Rydberg blockade on a 19-site fragment of the simple cubic lattice, at detuning Δ = 1

Among 19 atoms, the blockaded pairs are 1–6, 2–3, 2–5, 2–11, 3–4, 3–6, 3–12, 4–7, 4–13, 5–6, 5–8, 5–14, 6–7, 6–9, 6–15, 7–10, 7–16, 8–9, 8–17, 9–10, 9–18, 10–19, 11–12, 11–14, 12–13, 12–15, 13–16, 14–15, 14–17, 15–16, 15–18, 16–19, 17–18, 18–19. No such pair may be doubly excited. In units of half the Rabi frequency, H = −Σ σˣᵢ − Δk on the allowed configurations, where k counts excited atoms and Δ = 1. Bound the lowest energy E₀.

Bounds, including those on Hψ/ψ, ⟨k⟩ and the cliques' levels, are rounded outwards (lower ones down, upper ones up). Widths come from the printed bounds.

Keeping the blockade only inside the cliques {1,6}, {2,11}, {3,4}, {5,14}, {7}, {8,17}, {9,18}, {10,19}, {12,15}, {13,16} enlarges the space, which can only lower the energy. Each clique is then a superatom whose drive grows as √size, with lowest level −(1 + √(1 + 4×2))/2 = −2 and −(1 + √(1 + 4×1))/2 > −1.619, so E₀ ≥ −9×2 − 1.619 = −19.619.

Off-diagonal elements are ≤ 0, so E₀ ≥ min Hψ/ψ for any ψ > 0 (Barta). The N(k) configurations with k excitations leave at most F(k) atoms free to be excited. Take ψ = 1.03ᵏ. Then Hψ/ψ (last column) is lowest for an excited set that leaves the most free:
k | N | such a set | its free atoms | F | −k/1.03 − k − 1.03F ≥
0 | 1 | {} | {1…19} | 19 | −19.57
1 | 19 | {1} | {2,3,4,5,7…19} | 17 | −19.49
2 | 137 | {1,2} | {4,7,8,9,10,12…19} | 13 | −17.34
3 | 488 | {1,3,11} | {5,7,8,9,10,13,15…19} | 11 | −17.25
4 | 942 | {1,3,5,11} | {7,9,10,13,15…19} | 9 | −17.16
5 | 1030 | {1,3,5,11,13} | {7,9,10,15,17,18,19} | 7 | −17.07
6 | 657 | {1,3,5,7,11,13} | {9,15,17,18,19} | 5 | −16.98
7 | 256 | {1,3,5,11,13,15,17} | {7,9,10,19} | 4 | −17.92
8 | 66 | {1,3,5,7,9,11,13,15} | {17,19} | 2 | −17.83
9 | 12 | {1,3,5,7,9,11,13,15,17} | {19} | 1 | −18.77
10 | 1 | {1,3,5,7,9,11,13,15,17,19} | {} | 0 | −19.71
So this ψ gives E₀ ≥ −19.71. From above, ψ = 2.1ᵏ weights the rows by N×4.41ᵏ, mostly k = 4 (1.0%), k = 5 (4.9%), k = 6 (13.8%), k = 7 (23.7%), k = 8 (26.9%), k = 9 (21.6%) and k = 10 (7.9%). The unrounded weights give ⟨k⟩ ≥ 7.6679, so E₀ ≤ −(1 + 2/2.1)⟨k⟩ ≤ −14.97.

Now let ψ be any function of k. Barta gives E₀ ≥ −17.45 if every ratio r(k) = ψ(k+1)/ψ(k) has F(k)r(k) ≤ 17.45 − k − k/r(k−1). Rounding each down:
  r(0) = 17.45/19 → 0.918
  r(1) = (17.45 − 1 − 1/0.918)/17 → 0.903
  r(2) = (17.45 − 2 − 2/0.903)/13 → 1.018
  r(3) = (17.45 − 3 − 3/1.018)/11 → 1.045
  r(4) = (17.45 − 4 − 4/1.045)/9 → 1.069
  r(5) = (17.45 − 5 − 5/1.069)/7 → 1.11
  r(6) = (17.45 − 6 − 6/1.11)/5 → 1.208
  r(7) = (17.45 − 7 − 7/1.208)/4 → 1.163
  r(8) = (17.45 − 8 − 8/1.163)/2 → 1.285
  r(9) = (17.45 − 9 − 9/1.285)/1 → 1.446
and finally 17.45 − 10 − 10/1.446 ≈ 0.53 ≥ 0. This is a tridiagonal eigenproblem with squared off-diagonals (k+1)F(k) = 19, 34, 39, 44, 45, 42, 35, 32, 18, 10. Rayleigh's upper bound replaces F(k) by its mean (k+1)N(k+1)/N(k), giving 19, 2²×137/19 ≈ 28.8, 3²×488/137 ≈ 32.1, 4²×942/488 ≈ 30.9, 5²×1030/942 ≈ 27.3, 6²×657/1030 ≈ 23.0, 7²×256/657 ≈ 19.1, 8²×66/256 ≈ 16.5, 9²×12/66 ≈ 14.7, 10²×1/12 ≈ 8.33.

Or each excited atom brings its own factor:
atoms | neighbours | factor | true occupation ≈
1 | 1: {6} | 1.1 | 0.72
2, 4, 8, 10 | 2: {3,5,11} | 0.89 | 0.002
11, 13, 17, 19 | 11: {2,12,14} | 1.1 | 0.72
3, 5, 7, 9 | 3: {2,4,6,12} | 1.1 | 0.71
12, 14, 16, 18 | 12: {3,11,13,15} | 0.89 | 0.0003
15 | 15: {6,12,14,16,18} | 1.1 | 0.72
6 | 6: {1,3,5,7,9,15} | 0.89 | <0.0001
Of the 3609 configurations, none is worse than the first of these three:
  {2,4,6,8,10,12,14,16,18} excited, none free: −9 − 9/0.89 ≥ −19.113
  {1,3,5,7,9,11,13,15,17,19} excited, none free: −10 − 10/1.1 ≥ −19.091
  none excited, all free: −10×1.1 − 9×0.89 ≥ −19.010
So E₀ ≥ −19.113, against −19.71 with one factor.

Barta's and Rayleigh's bounds, each optimized separately, with parameters counted after symmetry and widths relative to the 6.2098 that driving provably gains below −10:
  ψ(k), from the two tridiagonal eigenvalues (10 parameters): [−17.4409, −15.0233], 39%
  a factor per excited atom (7 parameters): [−19.0697, −16.2082], 46%
  × a function of k (16 parameters): [−17.2957, −16.2086], 18%
  × a factor per free atom (22 parameters, 0.2 s): [−16.3284, −16.2097], 1.9%
  × second-neighbour pair factors (36 parameters, 0.6 s): [−16.2475, −16.2098], 0.61%
  eigenvector (all 3609 configurations): [−16.2099, −16.2098]

Elsewhere ψ(k) gives [−4.19, −3.88] at Δ = −4, [−12.12, −10.01] at Δ = 0, [−24.68, −23.36] at Δ = 2 and [−200.50, −200.41] at Δ = 20. For large Δ the ends approach −10Δ − 10/Δ and −10Δ − 8.33/Δ.